The mean repulsion in the lowest ³S level of Fe²²⁺, from bounds on energies

Fe²²⁺ has four electrons around a clamped point nucleus of charge Z = 26. In the continuum, H = Σᵢ(pᵢ²/2 − 26/rᵢ) + Σᵢ<ⱼ 1/rᵢⱼ hartree. The sector ³S has spin 1, L = 0 and even parity, with multiplets at E₁ ≤ E₂ ≤ …. Enclose the mean of A = Σᵢ<ⱼ 1/rᵢⱼ in the exact state at E₁.

Bounds are rounded outwards (lower ones down, upper ones up), with the last percentage rounded down. Widths and that percentage come from the printed numbers.

Let E(s) be the lowest ³S level of H + sA. Using the exact state as a trial function for it gives E(s) ≤ E₁ + s⟨A⟩. So an upper bound on E₁ and a lower bound on E(s) confine ⟨A⟩, from below if s > 0 and from above if s < 0. With 320 Gaussians exp(−Σ aᵢⱼ rᵢ·rⱼ), projected on ³S, E₁ ≤ −765.194. That state has ⟨A⟩ = 32.179, which isn't a bound. A separate calculation gives E₁ ≥ −765.257 and E₂ ≥ −762.821.

The free step is s = −1, where the sector begins with 1s²2s3s and 1s²2p3p at −798.056. It gives ⟨A⟩ ≤ 32.862. For comparison, unscreened orbitals (97.5% 1s²2s3s and 2.5% 1s²2p3p) have 1.2900Z = 33.540.

Smaller steps need Temple's inequality, and so a lower bound ρ on the second level of H + sA. For s > 0, A ≥ 0 lets ρ stay at −762.821. For s < 0, H + sA = (1 − |s|)H + |s|(H − A), so ρ = −762.821(1 − |s|) − 798.056|s| will do. We reoptimize the Gaussians for each s, and use the form of the inequality that weights the residual by inverse kinetic energy, in ball arithmetic. The sixth column is the width of E(s)'s enclosure divided by the size of s.
s | ρ | E(s) ≤ | E(s) ≥ | ⟨A⟩ | width per step | seconds
−0.03 | −763.879 | −766.160 | −766.275 | ≤ 36.04 | 3.8 | 120
−0.01 | −763.174 | −765.516 | −765.628 | ≤ 43.4 | 11 | 120
−0.003 | −762.927 | −765.291 | −765.402 | ≤ 69.4 | 37 | 120
0.003 | −762.821 | −765.098 | −765.213 | ≥ −6.4 | 38 | 120
0.01 | −762.821 | −764.873 | −765.001 | ≥ 19.3 | 13 | 120
0.03 | −762.821 | −764.230 | −764.418 | ≥ 25.86 | 6.3 | 130

The best steps are 0.03 and −1, so 25.86 ≤ ⟨A⟩ ≤ 32.862, a width of 22% of 32.179. At s = 0 the same inequality gives E₁ ≥ −765.311, a width of only 0.12.

With −765.257 ≤ E₁ ≤ −765.194, the virial theorem 2E₁ = ⟨A⟩ − 26⟨Σ1/rᵢ⟩ puts ⟨Σ1/rᵢ⟩ in [59.85, 60.13], against 61.39 without repulsion. By Jensen's inequality the mean distance between two electrons is at least 6/32.862 ≥ 0.182, and the trial state's is 0.394. The unscreened 33.540 is at least 2.0% too high.